Effective mass along ∇z from the ground state's density, in a tetragonal lattice with space group P4/m

In the infinite continuum, H = −∇² + (∇²√ρ)/√ρ has ground state √ρ, where

ρ = 1 − 0.2 C₁ − 0.1 C₂
C₁ = cos x cos z + cos y cos z
C₂ = cos(2x + y) + cos(x − 2y)

The coordinates are the phases of the reciprocal basis vectors, in which ∇² = ∂x² + ∂y² + 0.75∂z². For small k along ∇z the lowest band is φ|k|². Bound φ = m/m*, which is also a mean-field condensate's superfluid fraction at this density.

Bounds are rounded outwards (lower ones down, upper ones up). Percentages come from the printed numbers.

For periodic u, the state √ρ exp(iκ(z + u)) has energy κ²J, where J = ⟨ρ|∇(z + u)|²⟩ is a mean over the cell. The best u is exact to order κ², so φ = min J/0.75. Term by term, 0.4 ≤ ρ ≤ 1.6, so φ ≥ 0.4. By Cauchy–Schwarz, any conserved current also gives a lower bound. A uniform one gives φ ≥ 1/⟨1/ρ⟩ ≥ 0.96, and straight streamlines (Leggett) the mean of each line's harmonic mean, φ ≥ 0.97. At fixed z, ρ averages to 1, so no u(z) improves on φ ≤ 1.

Any u has a residual r = ∇·ρ∇(z + u), and correcting it would lower J by exactly ⟨r (−∇·ρ∇)⁻¹ r⟩. Replacing ρ there by its extremes puts the minimum between J − R/0.4 and J − R/1.6, where R = ⟨r (−∇²)⁻¹ r⟩. These eight waves are needed, with −∇²f = tf:

wave | t | mean square
f₁ = cos x sin z + cos y sin z | 1.75 | 1/2
f₂ = cos x cos y sin z | 2.75 | 1/8
f₃ = sin 2z | 3 | 1/2
f₄ = cos 2x sin z + cos 2y sin z | 4.75 | 1/2
f₅ = cos x cos y sin 2z | 5 | 1/8
f₆ = cos 2x sin 2z + cos 2y sin 2z | 7 | 1/2
f₇ = cos 2x cos 2y sin z | 8.75 | 1/8
f₈ = cos(3x + y) sin z + cos(x − 3y) sin z | 10.75 | 1/2

∇z·∇C₁ = −0.75 f₁ and ∇z·∇C₂ = 0. So u = 0 has r = 0.15 f₁ and R = 0.15²×(1/2)/1.75 ≈ 0.006429, giving 0.9785 ≤ φ ≤ 0.9947. Next vary u in f₁.

−∇·(C₁∇f₁) = (3/4) f₃ + (5/2) f₅ + (7/8) f₆
−∇·(C₂∇f₁) = −(1/4) f₂ + (3/8) f₄ + (11/4) f₇ + (15/8) f₈

With coefficient c₁, J = 0.75 − 0.15 c₁ + 0.875 c₁². Near its minimum, u = 0.086 f₁ has J ≈ 0.743572 and
r = −0.0005 f₁ − 0.00215 f₂ + 0.0129 f₃ + 0.003225 f₄ + 0.043 f₅ + 0.01505 f₆ + 0.02365 f₇ + 0.016125 f₈.
Then R ≈ 0.000112 (its largest parts being 41% from f₅, 25% from f₃ and 14% from f₆), so 0.99105 ≤ φ ≤ 0.99134. The best u has the symmetry of ∇z·∇ρ, and all such waves up to a cutoff give:

symmetrized waves in u | J/0.75 ≤ | φ ≥ | φ ≤ | width/(1 − φ) | time
2 with t ≤ 1.75 | 0.99143 | 0.99105 | 0.99134 | 3.3% | 0.8 ms
5 with t ≤ 4 | 0.99140 | 0.99111 | 0.99133 | 2.5% | 0.8 ms
11 with t ≤ 7 | 0.991306 | 0.991227 | 0.991286 | 0.68% | 5 ms
25 with t ≤ 12 | 0.9912730 | 0.9912696 | 0.9912722 | 0.030% | 1 ms
57 with t ≤ 21 | 0.99127158 | 0.99127123 | 0.99127149 | 0.0030% | 2 ms

So 1.00880536 ≤ m*/m ≤ 1.00880564. Second order in ρ − 1 gives 1 − 0.006429/0.75, which is provably too high, by about 1.8% of 1 − φ. Along ∇x, φ lies in [0.98903, 0.98904], so that direction is heavier.

Changing the modulation gives:

ρ | second order | certified φ
1 − 0.1 C₁ − 0.05 C₂ | 0.99786 | [0.99784, 0.99785]
1 − 0.1 C₂ | 1 | 1
1 − 0.2 C₁ | 0.99143 | [0.99130, 0.99131]